Casimir bounds for Cr₆Ni₅ as an 11-site fragment of the honeycomb lattice

Sites 1, 6, 7, 8, 9, 11 are Cr³⁺ (s = 3/2); sites 2, 3, 4, 5, 10 are Ni²⁺ (s = 1). H = Σ J Sᵢ·Sⱼ over 11 bonds (model values, cm⁻¹):
J = 10 on 2–3, 3–4, 3–5, 6–7, 6–9, 8–9
J = −4 on 1–2, 4–6, 5–8, 9–10, 10–11
Bound E₀, the lowest of its 995,328 energies, by splitting H into solvable pieces.

Bounds, including those in the coupled state's steps, are rounded outwards (lower ones down, upper ones up). Gaps, the slack and its shares come from the printed numbers.

If H is a sum of pieces, E₀ is at least the sum of their lowest eigenvalues. S(A) sums the spins on the sites A, so S(A)² = Σ s(s+1) + 2Σ Sᵢ·Sⱼ. Two such spins of sizes a and b, coupled to c (written a ⊗ b → c), have S(A)·S(B) = [c(c+1) − a(a+1) − b(b+1)]/2.

Minimizing each bond, E₀ ≥ −5×4×1×(3/2) − 3×10×1×(1 + 1) − 3×10×(3/2)×(3/2 + 1) = −202.5. That would need S₃·S(2,4,5) = −3×2 = −6, below its minimum −4.

A star is a site with some of its neighbours. A linear program shares the couplings among stars:
  10 S₃·S(2,4,5) ≥ −10×1×(3 + 1) = −40
  10 S₉·S(6,8) ≥ −10×(3/2)×(3 + 1) = −60
  −4 S₁·S₂ ≥ −4×(3/2)×1 = −6
  −4 S₄·S₆ ≥ −4×1×(3/2) = −6
  −4 S₅·S₈ ≥ −4×1×(3/2) = −6
  10 S₆·S₇ ≥ −10×(3/2)×(3/2 + 1) = −37.5
  −4 S₉·S₁₀ ≥ −4×(3/2)×1 = −6
  −4 S₁₀·S₁₁ ≥ −4×1×(3/2) = −6
So E₀ ≥ −40 − 60 − 6 − 6 − 6 − 37.5 − 6 − 6 = −167.5.

Any state's mean energy bounds E₀ from above. A collinear state with 3, 7, 9, 10, 11 down satisfies every bond and gives −3×22.5 − 3×10 − 5×6 = −127.5. In a coupled state Sᵢ acts as gᵢS(A) (projection theorem), with g = 1 at first. Joining A to B adds the energy K times the product S(A)·S(B), where K = Σ J gᵢgⱼ over the bonds between them:
  Align S(2,4,5) to 3: g = 1/3.
  Align S(9,10,11) to 4: g = 1/4 for s = 1 and 3/8 for s = 3/2, inner bonds −2×4×1.5 = −12.
  S(2,4,5) with S₃, 3 ⊗ 1 → 2: product (6 − 12 − 2)/2 = −4, K = 3×10×(1/3) = 10, energy −40; g scales by (12 − 4)/6 = 4/3 and −1/3.
  S₈ with S(9,10,11), 3/2 ⊗ 4 → 5/2: product (8.75 − 3.75 − 20)/2 = −7.5, K = 10×(3/8) = 3.75, energy −28.125; g scales by (3.75 − 7.5)/8.75 = −3/7 and 10/7.
  S₇ with S(8,9,10,11), 3/2 ⊗ 5/2 → 4: product (20 − 3.75 − 8.75)/2 = 3.75, K = 0, energy 0; g scales by (3.75 + 3.75)/20 = 3/8 and 5/8.
  S₆ with S(7…11), 3/2 ⊗ 4 → 5/2: product (8.75 − 3.75 − 20)/2 = −7.5, K = 10×(3/8) + 10×(75/224) = 795/112, energy < −53.236; g scales by (3.75 − 7.5)/8.75 = −3/7 and 10/7.
  S₁ with S(2,3,4,5), 3/2 ⊗ 2 → 7/2: product (15.75 − 3.75 − 6)/2 = 3, K = −4×(4/9) = −16/9, energy −16/3; g scales by (3.75 + 3)/15.75 = 3/7 and 4/7.
  S(1…5) with S(6…11), 7/2 ⊗ 5/2 → 1: product (2 − 15.75 − 8.75)/2 = −11.25, K = −4×(−3/7)×(16/63) − 4×(−75/196)×(16/63) = 848/1029, energy −3180/343.
So E₀ ≤ −12 − 40 − 28.125 − 53.236 − 16/3 − 3180/343 < −147.96, with S = 1.

method | certified E₀ | relative gap to −155.03
11 bonds | ≥ −202.50 | 31%
+ 17 stars | ≥ −167.50 | 8.0%
+ mixtures of S(A)², S(B)², S(A)·S(B) on pairs, ≤ 6 connected sites, stars or bicliques (0.6 s) | ≥ −167.50 | 8.0%
SDP, ⟨O†O⟩ ≥ 0 for O linear in the spins (55 moments, <0.1 s) | ≥ −227.28 | 47%
SDP, O quadratic (1595 moments, 2 s) | ≥ −155.65 | 0.40%
collinear | ≤ −127.50 | 18%
coupled | ≤ −147.96 | 4.6%
matrix-product state (80 multiplets kept, S = 1, 1 s) | ≤ −155.03 | 0

Uncertified ⟨Sᵢ·Sⱼ⟩ in the matrix-product state (coupled state in brackets): 1.40 (1.33) on 1–2, −1.30 (−1.33) on 2–3, −1.33 (−1.33) on 3–4, −1.33 (−1.33) on 3–5, 1.22 (1.22) on 4–6, 1.27 (1.09) on 5–8, −3.17 (−2.81) on 6–7, −2.60 (−2.51) on 6–9, −3.10 (−2.81) on 8–9, 1.31 (1.50) on 9–10, 1.48 (1.50) on 10–11. The last split's slack, −155.03 + 167.5 = 12.47, divides among its pieces by how far their means in that state (from unrounded correlations) exceed their minima:
piece | mean | minimum | share
10 S₆·S₇ | −31.7 | −37.5 | 47%
10 S₉·S(6,8) | −57.0 | −60 | 24%
−4 S₄·S₆ | −4.9 | −6 | 9%
−4 S₅·S₈ | −5.09 | −6 | 7%
−4 S₉·S₁₀ | −5.25 | −6 | 6%
−4 S₁·S₂ | −5.59 | −6 | 3%
10 S₃·S(2,4,5) | −39.60 | −40 | 3%
−4 S₁₀·S₁₁ | −5.932 | −6 | 1%